Frustrating spins 1/2 on a fan of 6 triangles

All 8 sites have spin s = 1/2. H = Σ J Sᵢ·Sⱼ over 13 bonds:
J = 1 on 1–2, 1–8, 3–4, 4–5, 4–8, 6–7, 7–8
J = x on 2–3, 2–8, 3–8, 5–6, 5–8, 6–8
As x rises from 0, bound the first point x* at which the ground state's total spin changes.

Bounds are rounded outwards (lower ones down, upper ones up), and the intercepts and slopes of the states' lines are rounded up. Percentages come from the printed bounds.

Write H = A + xB. For x ≤ 0, Lieb–Mattis applies to the sublattices {1,4,7} and {2,3,5,6,8}, of spins 3×1/2 = 3/2 and 5×1/2 = 5/2, so S = 1. Let E be the lowest energy with S = 1, and F that of the other 4 sectors. Certified diagonalization (<0.1 s) gives, at x = 0:
S | multiplets | energy ≥ | slope ⟨B⟩ ≤
0 | 14 | −2.847 | −0.422
1 | 28 | −3.091 | 1.060
2 | 20 | −1.970 | 1.132
3 | 7 | −0.597 | 0.877
4 | 1 | 1.749 | 1.501

Split B into solvable pieces, with S(…) summing spins:
  0.5 S(2,3,8)² ≥ 0.5×(1/2)×(3/2) = 0.375; likewise S(5,6,8)²
Subtract the squares' s(s+1) terms, 3×0.75 = 2.25. So B ≥ 2×0.375 − 2.25 = −1.5. By Weyl, F ≥ −2.847 − 1.5x while E's state at x = 0 gives E ≤ −3.09 + 1.06x, so x* ≥ 0.243/2.56 ≥ 0.0949.

E and F are concave, so they lie above their chords and below their states' lines ⟨A⟩ + x⟨B⟩. The spin holds while one of E's lines is under F's chords, and has changed once one of F's lines is under E's chords. A coarse scan first finds the spin changed at x = 0.5, so start there.
x = 0.5: E ≥ −2.688 with line −2.835 + 0.297x, and F ≥ −3.137 (S = 0) with line −2.763 − 0.746x.
  −3.09 + 1.06x minus F's chord is −0.243 at 0 and 0.577 at 0.5, so x* ≥ 0.5×0.243/0.82 ≥ 0.148.
  S = 0's line from x = 0, −2.846 − 0.422x, minus E's chord is 0.245 at 0 and −0.369 at 0.5, so x* ≤ 0.5×0.245/0.614 ≤ 0.200.
x = 0.17: E ≥ −2.921 with line −3.078 + 0.933x, and F ≥ −2.927 (S = 0) with line −2.837 − 0.524x.
  −3.078 + 0.933x minus F's chord is −0.231 at 0 and 0.00761 at 0.17, so x* ≥ 0.17×0.231/0.23861 ≥ 0.1645.
  −2.837 − 0.524x minus E's chord is 0.254 at 0 and −0.00508 at 0.17, so x* ≤ 0.17×0.254/0.25908 ≤ 0.1667.
x = 0.165: E ≥ −2.925 with line −3.0795 + 0.9369x, and F ≥ −2.9241 (S = 0) with line −2.8379 − 0.5218x.
  [0, 0.165] is safe: at worst, at 0.165, −2.9249 < −2.9241.
  −3.0795 + 0.9369x minus F's chord is −0.0008115 at 0.165 and 0.006773 at 0.17, so x* ≥ 0.165 + 0.005×0.0008115/0.0075845 ≥ 0.1655.
  −2.8379 − 0.5218x minus E's chord is 0.001003 at 0.165 and −0.005606 at 0.17, so x* ≤ 0.165 + 0.005×0.001003/0.006609 ≤ 0.1658.

So 0.1655 ≤ x* ≤ 0.1658. The width is 0.18% of the lower end, and Weyl's bound reached 57% of that end. To first order in x, S = 0 would cross at (−2.847 + 3.091)/(1.06 + 0.422) ≈ 0.165. Classical spins start to cant near 0.131. Further diagonalization finds a ground state with S = 0 at x = 0.167, 0.5, 1, 1.5, 2 and 3; S = 1 at x = 5 and 10.